The monomer–dimer gas on the square lattice with two types of bond

The infinite square lattice has sites A and B in each cell (r₁,r₂). With a bare letter meaning cell 0, the bonds of type 1 are the translates of A–A(0,1), A–B and A–B(−1,0); those of type 2 are the translates of B–B(0,1). Dimers cover bonds, no two sharing a site, with activity z on type 1 and 2z on type 2, where z = 1/2. Bound the pressure p = lim (ln Z)/N per site.

Bounds are rounded outwards (lower ones down, upper ones up). Gaps and percentages come from the printed numbers.

By Heilmann–Lieb the matching polynomial's roots are real, with squares x ≤ 4×5 = 20, as a path continues along bonds of total weight at most 5. So p is the mean of g(x) = ½ ln(1 + (1/2)x), whose derivatives alternate in sign. By Godsil, ⟨xᵏ⟩ counts closed walks of length 2k on the tree of self-avoiding paths, each outward step weighted by its activity over z.

From A, the paths of 1, 2, … steps weigh 4, 16, 64, 220, 780, and the closed walks of 2, 4, … steps 4, 4² + 2×3 + 2×5 = 32, 4³ + 2×4×16 + 2×3² + 2×5² + 64 = 324, then 3660 and 43860.
From B, the paths of 1, 2, … steps weigh 6, 22, 78, 274, 978, and the closed walks of 2, 4, … steps 6, 6² + 2×3 + 2×2×4 = 58, 6³ + 2×6×22 + 2×3² + 2×2×4² + 78 = 640, then 7526 and 91960.
With two rings of 4 bonds per cell, of total weight 4, the mean first departs from that on the tree of all non-reversing paths at k = 4: 5609 − 8×4/2 = 5593.

For k = 0, 1, …, the moments mₖ = ⟨xᵏ⟩ begin 1, 5, 45, 482, 5593, 67910, 849012, 10834416. The means of (20 − x)xᵏ begin 15, 55, 418, 4047, 43950, 509188.

A Gauss, Radau or Lobatto rule replaces the spectrum by a few weighted nodes with the same moments up to order K, fixing none, one or both ends of x's range as nodes. The others are the roots of a polynomial that is orthogonal under the weight which vanishes at those ends. The rule integrates a Hermite interpolant of g, whose remainder has one sign, so rules with a node at 0 give lower bounds and the others upper bounds.
K = 1: Lobatto gives (3/4) g(0) + (1/4) g(20), so p ≥ 0.299.
   Gauss gives g(5), so p ≤ 0.627.
K = 2: Radau gives (4/9) g(0) + (5/9) g(9), so p ≥ 0.473.
   Radau gives (45/49) g(11/3) + (4/49) g(20) ≈ 0.4782 + 0.0979, so p ≤ 0.577.
K = 3: Lobatto gives (59/152) g(0) + 0.5836 g(38/5) + (7/248) g(20) ≈ 0 + 0.4577 + 0.0338, so p ≥ 0.491.
   Gauss, from the roots of 20x² − 257x + 385, gives 0.6518 g(1.731) + 0.3482 g(11.12) ≈ 0.2032 + 0.3275, so p ≤ 0.531.
K = 4: Radau, from the roots of 385x² − 6275x + 19361, gives 0.2743 g(0) + 0.4766 g(4.134) + 0.24905 g(12.165) ≈ 0 + 0.2671 + 0.2438, so p ≥ 0.510.
   Radau, from the roots of 3245x² − 37715x + 47861, gives 0.6031 g(1.450) + 0.38790 g(10.173) + 0.008978 g(20) ≈ 0.1644 + 0.3503 + 0.0108, so p ≤ 0.526.
K = 5: Lobatto, from the roots of 47861x² − 725604x + 1992891, gives 0.2507 g(0) + 0.4632 g(3.603) + 0.2832 g(11.56) + 0.002877 g(20) ≈ 0 + 0.2386 + 0.2710 + 0.0034, so p ≥ 0.5130.
   Gauss, from the roots of 5311x³ − 106369x² + 521596x − 381277, gives 0.4692 g(0.8830) + 0.34255 g(6.3589) + 0.18829 g(12.786) ≈ 0.0858 + 0.2450 + 0.1883, so p ≤ 0.5191.
K = 6: Radau, from the roots of 381277x³ − 9020443x² + 60006172x − 96981295, gives 0.1969 g(0) + 0.3942 g(2.385) + 0.2613 g(8.088) + 0.1476 g(13.19) ≈ 0 + 0.1547 + 0.2114 + 0.1496, so p ≥ 0.5157.
   Radau, from the roots of 9991043x³ − 188434277x² + 845627108x − 545180945, gives 0.43858 g(0.7721) + 0.34414 g(5.709) + 0.21637 g(12.38) + 0.00091267 g(20) ≈ 0.0716 + 0.2322 + 0.2134 + 0.0011, so p ≤ 0.5183.

Gaps are relative to the last row's midpoint, p ≈ 0.517, and some odd K are skipped.
K | p ≥ | p ≤ | gap/p
6 | 0.5157 | 0.5183 | 0.50%
7 | 0.5161 | 0.5172 | 0.21%
8 | 0.51659 | 0.51705 | 0.089%
10 | 0.516745 | 0.516832 | 0.017%
12 | 0.516773 | 0.516791 | 0.0035%
14 | 0.5167792 | 0.5167827 | 0.00068%
These rules and 14 exact moments took 0.3 s. The Mayer series begins 5/4 − 45/16 + 241/24 − 5593/128 ≈ −35.22, with growing terms. At K = 8, knowing only x ≤ 40 gives p ≤ 0.51712, and having no ceiling p ≤ 0.51719, which multiply the gap by 1.2 and 1.3.

The covered share of the sites is ρ = ⟨zx/(1 + zx)⟩. Its derivatives in x alternate too, and the rules without the top node are Padé approximants. These are the first few.
ρ ≤ 5z/(1 + 5z) ≤ 0.7143
ρ ≥ 5z/(1 + 9z) ≥ 0.4545
ρ ≤ (100z + 385z²)/(20 + 257z + 385z²) ≤ 0.5976
ρ ≥ (1925z + 14050z²)/(385 + 6275z + 19361z²) ≥ 0.5351
ρ ≤ (26555z + 292850z² + 381277z³)/(5311 + 106369z + 521596z² + 381277z³) ≤ 0.5671
K = 14 gives 0.557168 ≤ ρ ≤ 0.557205. The Bethe approximation, which ignores rings, gives p ≈ 0.51612, and that lies 0.13% of p below the lower bound.